An electron in an island with two mirror planes and 10 facets

In nm, the crystal is cut out by z ≥ 0, x ≤ 2, z ≤ 2, x + z ≤ 3 and x + y + z ≤ 4, with their images under sign changes of x and y. Bound the lowest eigenvalue λ of the continuum −∇² with hard walls, and the confinement energy 38.1λ/m meV for an effective mass of m = 0.067 electron masses.

Bounds are rounded outwards (lower ones down, upper ones up). Gaps, percentages and energies in meV come from the printed bounds.

facet | copies | corners | area | distance from (0, 0, 1) | copies×area/distance
z = 0 | 1 | (−2, −2, 0), (0, −4, 0), (2, −2, 0), (2, 2, 0), (0, 4, 0), (−2, 2, 0) | 24 | 1 | 24
x = 2 | 2 | (2, −2, 0), (2, 2, 0), (2, 1, 1), (2, −1, 1) | 3 | 2 | 3
z = 2 | 1 | (−1, −1, 2), (0, −2, 2), (1, −1, 2), (1, 1, 2), (0, 2, 2), (−1, 1, 2) | 6 | 1 | 6
x + z = 3 | 2 | (2, −1, 1), (2, 1, 1), (1, 1, 2), (1, −1, 2) | 2√2 | √2 | 4
x + y + z = 4 | 4 | (2, 2, 0), (0, 4, 0), (0, 2, 2), (1, 1, 2), (2, 1, 1) | 7√3/2 | √3 | 14

The volume is 8 + 4 + 2 + 8/3 + 14 = 92/3, and a ball of that volume has a lower level (Faber–Krahn), so λ ≥ 2.617. A trial state that is constant on scaled copies of the surface gives λ ≤ π²Σ(area/distance)/(3×volume) ≈ π²×51.000/(3×30.667), at most 5.472.

The section at height z has the area S = 24 − 8z for 0 ≤ z ≤ 1 and 30 − 16z + 2z² for 1 ≤ z ≤ 2. By Faber–Krahn in the plane it costs at least V = (2.4048255…)²π/S, so the lowest level of −f″ + Vf is a lower bound. With each slab's least V, integrate −f″ + Vf = 3.64f downwards from f(2) = 0:

down to z | largest S | V ≥ | −f′/f
1.9 | 6.820 | 2.66 | 9.97
1.8 | 7.680 | 2.36 | 4.92
1.7 | 8.580 | 2.11 | 3.19
1.6 | 9.520 | 1.90 | 2.28
1.5 | 10.50 | 1.73 | 1.70
1.4 | 11.52 | 1.57 | 1.27
1.3 | 12.58 | 1.44 | 0.932
1.2 | 13.68 | 1.32 | 0.638
1.1 | 14.82 | 1.22 | 0.370
1 | 16.00 | 1.13 | 0.113
0.9 | 16.80 | 1.08 | −0.144
0.8 | 17.60 | 1.03 | −0.413
0.7 | 18.40 | 0.987 | −0.710
0.6 | 19.20 | 0.946 | −1.06
0.5 | 20.00 | 0.908 | −1.49
0.4 | 20.80 | 0.873 | −2.09
0.3 | 21.60 | 0.841 | −3.00
0.2 | 22.40 | 0.811 | −4.72
0.1 | 23.20 | 0.783 | −9.55
0 | 24.00 | 0.757 | −280

With no node, λ ≥ 3.64. Among states even under x → −x and y → −y, Liu's Crouzeix–Raviart bound (9979 faces) puts the first two levels above 3.54 and 6.4. Given the second, Lehmann–Goerisch turns each Ritz upper bound into a lower one, here with polynomials on 62 tetrahedra:

degree | functions | lower | upper | gap/upper | time
2 | 71 | 3.77 | 4.08 | 7.6% | 20 ms
3 | 251 | 3.944 | 3.957 | 0.33% | 40 ms
4 | 610 | 3.9509 | 3.9531 | 0.056% | 0.1 s
6 | 2113 | 3.95218 | 3.95246 | 0.0071% | 0.3 s

With 3.95218 ≤ λ ≤ 3.95246, the energy is 2247.43 to 2247.60 meV, of which Faber–Krahn proves 66% and the slices 92%. The lowest level that is odd under x → −x lies in [6.5679, 6.5767], by the same method, so it is 1487.2 to 1492.5 meV higher. The lowest level that is odd under y → −y lies in [5.6198, 5.6249], by the same method, so it is 948.1 to 951.3 meV higher.